The spinless Salpeter equation for two quarks of mass 1.6 GeV in the Debye-screened Cornell potential

In the continuum in three dimensions (ħ = c = 1, r in GeV⁻¹), H = 2√(p² + 2.56) + V(r), with V = −0.5e^(−0.2r)/r + (1 − e^(−0.2r)). Bound the lowest level E for ℓ = 0, 1 and 3. Gaps are relative to the binding energy below 4.2.

Bounds are rounded outwards (lower ones down, upper ones up). Gaps and other percentages come from the printed numbers.

Two local substitutes for the root give lower bounds. One is Herbst's inequality, which in the sector ℓ is |p| ≥ C/r with C = 2Γ(ℓ/2 + 1)²/Γ(ℓ/2 + ½)². It's applied after √(p² + 2.56) ≥ s|p| + 1.6√(1 − s²) for any s in [0, 1]. The other uses that the square root is operator monotone: for any φ(r), 2.56 + p² ≥ M = 2.56 + φ′ + (2ℓ + 2)φ/r − φ², so H ≥ V + 2√M if M ≥ 0. From above, the root lies below each tangent (2.56 + p² + μ²)/(2μ), which gives a Schrödinger operator, and Ritz's method can take it exactly in momentum space. All bounds are proved in interval arithmetic. Brackets show the gap to the best bound on the other side.

For ℓ = 0, where the binding energy is about 0.673 (uncertified):
- With C = 2/π and s = 0.47, V + 0.94C/r ≥ 0.3632, with its minimum at r ≈ 0.78, and the mass adds about 2.8245, so E ≥ 3.187 (51%).
- φ = 0.5/r gives M = 0.25/r² + 2.56 and E ≥ 2.963 (84%), tightest at r ≈ 0.49.
- φ = 0.15/r + 0.84r/(0.5 + r) gives M = 0.1275/r² + 2.56 + 2.268/(0.5 + r) − 0.84r/(0.5 + r)² − 0.7056r²/(0.5 + r)² and E ≥ 3.495 (4.8%), tightest at r ≈ 0.21 and 1.8.
- φ = 0.18/r + 0.91r/(0.5 + r) − 0.217r e^(−r) gives M = 0.1476/r² + 2.56 + 2.4024/(0.5 + r) − 0.91r/(0.5 + r)² − 0.8281r²/(0.5 + r)² − 0.57288e^(−r) + 0.217r e^(−r) + 0.39494r²e^(−r)/(0.5 + r) − 0.047089r²e^(−2r) and E ≥ 3.508 (2.9%), tightest at r ≈ 0.40 and 2.1.
- The best φ solves a Klein–Gordon problem: a validated node count shows 2.56 + p² ≥ max(3.5206 − V, 0)²/4, so E ≥ 3.5206 (1.0%).
- The nonrelativistic tangent μ = 1.6 adds 3.2 to the level of p²/1.6 + V, at most 0.36064, so E ≤ 3.5607 (6.0%).
- The tangent μ = 1.75 adds about 3.21286 to the level of p²/1.75 + V, at most 0.33470, so E ≤ 3.5476 (4.0%).
- The radial function e^(−0.79r) has ⟨V⟩ ≈ −0.01060 and ⟨p²⟩ = 0.6241, so Jensen's inequality would put its kinetic term below 3.56881. Its momentum density, ∝ p²/(p² + 0.6241)⁴, gives about 3.53996, so E ≤ 3.5294 (1.3%).
- Polynomials of 4, 6 and 8 terms times e^(−1.5r) give E ≤ 3.528280, 3.527680 and 3.527580 (1.1 s).
So 3.5206 ≤ E ≤ 3.527580, a gap of 1.0%. The last Ritz step gained 1.4% of that.

For ℓ = 1, where the binding energy is about 0.338 (uncertified):
- With C = π/2 and s = 0.38, V + 0.76C/r ≥ 0.7496, with its minimum at r ≈ 2.5, and the mass adds about 2.9600, so E ≥ 3.709 (45%).
- φ = 1.5/r gives M = 2.25/r² + 2.56 and E ≥ 3.687 (52%), tightest at r ≈ 2.3.
- φ = 0.18/r + 0.32r e^(−0.2r) gives M = 0.5076/r² + 2.56 + 1.4848e^(−0.2r) − 0.064r e^(−0.2r) − 0.1024r²e^(−0.4r) and E ≥ 3.848 (4.1%), tightest at r ≈ 1.2 and 3.8.
- φ = 0.25/r + 0.153r e^(−0.2r) + 0.716r/(5 + r) gives M = 0.6875/r² + 2.56 + 0.6885e^(−0.2r) − 0.0306r e^(−0.2r) + 3.222/(5 + r) − 0.023409r²e^(−0.4r) − 0.219096r²e^(−0.2r)/(5 + r) − 0.716r/(5 + r)² − 0.512656r²/(5 + r)² and E ≥ 3.8576 (1.3%), tightest at r ≈ 1.7 and 4.4.
- The best φ gives E ≥ 3.86152 (0.091%).
- The nonrelativistic tangent μ = 1.6 adds 3.2 to the level of p²/1.6 + V, at most 0.675697, so E ≤ 3.87570 (4.2%).
- The tangent μ = 1.72 adds about 3.208372 to the level of p²/1.72 + V, at most 0.658916, so E ≤ 3.86729 (1.7%).
- The radial function r e^(−0.66r) has ⟨V⟩ ≈ 0.412242 and ⟨p²⟩ = 0.4356, so Jensen's inequality would put its kinetic term below 3.461561. Its momentum density, ∝ p⁴/(p² + 0.4356)⁶, gives about 3.452461, so E ≤ 3.86471 (0.94%).
- Polynomials of 4, 6 and 8 terms times r e^(−1.2r) give E ≤ 3.8620350, 3.8618294 and 3.8618276 (1.2 s).
So 3.86152 ≤ E ≤ 3.8618276, a gap of 0.091%. The last Ritz step gained 0.59% of that.

For ℓ = 3, where the binding energy is about 0.0594 (uncertified):
- With C = 9π/8 and s = 0.29, V + 0.58C/r ≥ 1, with its minimum at r → ∞, and the mass adds about 3.06249, so E ≥ 4.0624 (132%).
- φ = 3.5/r gives M = 12.25/r² + 2.56 and E ≥ 4.0795 (103%), tightest at r ≈ 5.8.
- φ = 0.47/r + 0.1377r e^(−0.1r) gives M = 3.0691/r² + 2.56 + 1.109862e^(−0.1r) − 0.01377r e^(−0.1r) − 0.01896129r²e^(−0.2r) and E ≥ 4.1390 (2.7%), tightest at r ≈ 4.7 and 9.3.
- φ = 0.08/r + 0.07r e^(−0.1r) + 0.3038r/√(4 + r²) gives M = 0.5536/r² + 2.56 + 0.6188e^(−0.1r) − 0.007r e^(−0.1r) − 0.0049r²e^(−0.2r) + 2.685592/√(4 + r²) − 0.042532r²e^(−0.1r)/√(4 + r²) − 0.09229444r²/(4 + r²) − 0.3038r²/(4 + r²)^(3/2) and E ≥ 4.14025 (0.61%), tightest at r ≈ 5.7 and 12.
- The best φ gives E ≥ 4.140572 (0.065%).
- The nonrelativistic tangent μ = 1.6 adds 3.2 to the level of p²/1.6 + V, at most 0.9471910, so E ≤ 4.147191 (11%).
- The tangent μ = 1.689 adds about 3.2046898 to the level of p²/1.689 + V, at most 0.9379210, so E ≤ 4.142611 (3.4%).
- The radial function r³ e^(−0.55r) has ⟨V⟩ ≈ 0.7595803 and ⟨p²⟩ = 0.3025, so Jensen's inequality would put its kinetic term below 3.3837849. Its momentum density, ∝ p⁸/(p² + 0.3025)¹⁰, gives about 3.3813327, so E ≤ 4.140913 (0.57%).
- Polynomials of 4, 6 and 8 terms times r³ e^(−0.6r) give E ≤ 4.14061179, 4.14061105 and 4.14061067 (1.2 s).
So 4.140572 ≤ E ≤ 4.14061067, a gap of 0.065%. The last Ritz step gained 0.98% of that.

The step from ℓ = 0 to ℓ = 1 is therefore between 0.3339 and 0.3413 GeV.